A one-dimensional cluster A₄B₂ with contact forces

The real line holds four bosons A of mass 1 and two bosons B of mass 1. H = Σpᵢ²/2mᵢ + Σgᵢⱼδ(xᵢ − xⱼ) over 15 pairs (ħ = 1), where g(AA) = −2, g(AB) = −2 and g(BB) = 1. Is A₄B₂ stable, and where is the bottom E of its spectrum?

Decimal bounds, including those on the margin of stability, are rounded outwards (lower ones down, upper ones up). Percentages come from the printed bounds.

A pair of reduced mass μ has the cusp exp(−κ|x|), with κ = −μg: κ(AA) = 2 × 1/2 = 1, κ(AB) = 2 × 1/2 = 1 and κ(BB) = −1 × 1/2 = −1/2. So A₂ is bound at −½ × 1 × 2 = −1 and AB is bound at −½ × 1 × 2 = −1.

Hall–Post: the internal kinetic energy is the sum of the pairs' relative ones with weights (mᵢ + mⱼ)/6, and each weight divides that pair's energy. Dropping the BB repulsion leaves E ≥ −6 × 1/(1/3) − 8 × 1/(1/3) = −42.

Barta: E is at least the least Hψ/ψ of any positive ψ. The product ψ of the 15 cusps cancels every δ, and decays in each gap at the rate a = Σκ of the pairs spanning it. With vᵢ = −∂ᵢ ln ψ/mᵢ, the nine orderings up to reflection have
ordering | a | v | Hψ/ψ = −Σ½mv² | probability, rounded to sum to 1
AAAABB | 5, 8, 9, 8, 7/2 | −5, −3, −1, 1, 9/2, 7/2 | −137/4 | 0.1023
AAABAB | 5, 8, 9, 13/2, 7/2 | −5, −3, −1, 5/2, 3, 7/2 | −125/4 | 0.1259
AAABBA | 5, 8, 9, 13/2, 5 | −5, −3, −1, 5/2, 3/2, 5 | −137/4 | 0.0881
AABAAB | 5, 8, 15/2, 13/2, 7/2 | −5, −3, 1/2, 1, 3, 7/2 | −113/4 | 0.1511
AABABA | 5, 8, 15/2, 13/2, 5 | −5, −3, 1/2, 1, 3/2, 5 | −125/4 | 0.1058
AABBAA | 5, 8, 15/2, 8, 5 | −5, −3, 1/2, −1/2, 3, 5 | −137/4 | 0.0430
ABAAAB | 5, 13/2, 15/2, 13/2, 7/2 | −5, −3/2, −1, 1, 3, 7/2 | −101/4 | 0.1859
ABAABA | 5, 13/2, 15/2, 13/2, 5 | −5, −3/2, −1, 1, 3/2, 5 | −113/4 | 0.0651
BAAAAB | 7/2, 13/2, 15/2, 13/2, 7/2 | −7/2, −3, −1, 1, 3, 7/2 | −89/4 | 0.1328
The least value, in AAAABB, AAABBA and AABBAA, proves E ≥ −137/4 = −34.2500. The probabilities go as 1/Πa, halved for AABBAA, ABAABA and BAAAAB with no separate mirror image, and averaging with their unrounded values gives E ≤ −28.9905.

The v need not be a gradient. Squaring ∂ᵢ + mᵢvᵢ proves E ≥ −max Σ½mv² whenever the separation speeds of two neighbours, before and after their exchange, add up to at least −2g: 4 for AA, 4 for AB and −2 for BB. The optimum rounds to this, with v reversed and negated in mirror images.
ordering | v | Σ½mv²
AAAABB | −4.79, −2.79, −0.79, 1.21, 4.07, 3.07 | 29.4031
AAABAB | −4.86, −2.86, −0.86, 1.84, 2.98, 3.74 | 29.3962
AAABBA | −4.75, −2.75, −0.75, 2.33, 1.33, 4.57 | 29.3851
AABAAB | −4.9, −2.9, −0.28, 1.02, 3.02, 4.02 | 29.4098
AABABA | −4.84, −2.84, 0.07, 0.99, 1.8, 4.8 | 29.3781
AABBAA | −4.69, −2.69, 0.5, −0.5, 2.69, 4.69 | 29.4822
ABAAAB | −4.94, −2.35, −0.97, 1.03, 3.03, 4.21 | 29.41645
ABAABA | −4.91, −2.09, −1, 1, 2.09, 4.91 | 29.4762
BAAAAB | −4.41, −3, −1, 1, 3, 4.41 | 29.4481
In ABAAAB, for instance, AB has 2.59 + 1.41 = 4 with BAAAAB, BA has 1.38 + 2.62 = 4 with AABAAB, AA has 2 × 2 = 4 and AB has 1.18 + 2.82 = 4 with ABAABA. Hence E ≥ −29.4822.

For an upper bound, let the rate in a gap depend freely on the two groups that it separates: a = 4.9 for A–A₃B₂, 3.9 for B–A₄B, 7.8 for A₂–A₂B₂, 6.8 for AB–A₃B, 7.8 for B₂–A₄, 8.8 for A₃–AB₂ and 7.8 for A₂B–A₂B.
ordering | probability | v | Σ½mv² | contacts Σga
AAAABB | 0.1131 | −4.9, −2.9, −1, 1, 3.9, 3.9 | 32.42 | −9.8 − 15.6 − 17.6 − 15.6 + 3.9 = −54.7
AAABAB | 0.1297 | −4.9, −2.9, −1, 2, 2.9, 3.9 | 30.52 | −9.8 − 15.6 − 17.6 − 13.6 − 7.8 = −64.4
AAABBA | 0.1033 | −4.9, −2.9, −1, 2, 1.9, 4.9 | 32.52 | −9.8 − 15.6 − 17.6 + 6.8 − 9.8 = −46
AABAAB | 0.1464 | −4.9, −2.9, 0, 1, 2.9, 3.9 | 28.52 | −9.8 − 15.6 − 15.6 − 13.6 − 7.8 = −62.4
AABABA | 0.1165 | −4.9, −2.9, 0, 1, 1.9, 4.9 | 30.52 | −9.8 − 15.6 − 15.6 − 13.6 − 9.8 = −64.4
AABBAA | 0.0508 | −4.9, −2.9, 0, 0, 2.9, 4.9 | 32.42 | −9.8 − 15.6 + 7.8 − 15.6 − 9.8 = −43
ABAAAB | 0.1679 | −4.9, −1.9, −1, 1, 2.9, 3.9 | 26.62 | −9.8 − 13.6 − 15.6 − 13.6 − 7.8 = −60.4
ABAABA | 0.0668 | −4.9, −1.9, −1, 1, 1.9, 4.9 | 28.62 | −9.8 − 13.6 − 15.6 − 13.6 − 9.8 = −62.4
BAAAAB | 0.1055 | −3.9, −2.9, −1, 1, 2.9, 3.9 | 24.62 | −7.8 − 13.6 − 15.6 − 13.6 − 7.8 = −58.4
The unrounded entries give E ≤ −29.2439, and sums of 3, 8 and 24 such functions, which lack in–out correlation between identical particles, give −29.2958, −29.3107 and −29.3138 (1.1 s).

Against E ≤ −29.3138, relative gaps are 43% for Hall–Post, 17% for Barta and 0.34% for the unrounded v, whose bound is −29.4132 (30 ms). Dropping the BB repulsion lowers that to −30.975. Uncertified, the optimum's multipliers (and the trial state) give probability 0.154 (0.162) to ABAAAB, 0.144 (0.147) to AABAAB and 0.136 (0.134) to AAABAB, the trial state's three likeliest orderings, while ⟨δ⟩ is 2.24 (2.24) for AA, 2.08 (2.09) for AB and 1.42 (1.50) for BB.

The same bound on the fragments gives thresholds of −20 for B + A₄B, at least −15.4830 for A + A₃B₂, −11 for AB + A₃B, −10 for B₂ + A₄, −8 for A₂B + A₂B, at least −7.5939 for A₂ + A₂B₂ and at least −5.8019 for A₃ + AB₂. So A₄B₂ is stable, by at least 9.3138 and at most 9.4132, against B + A₄B.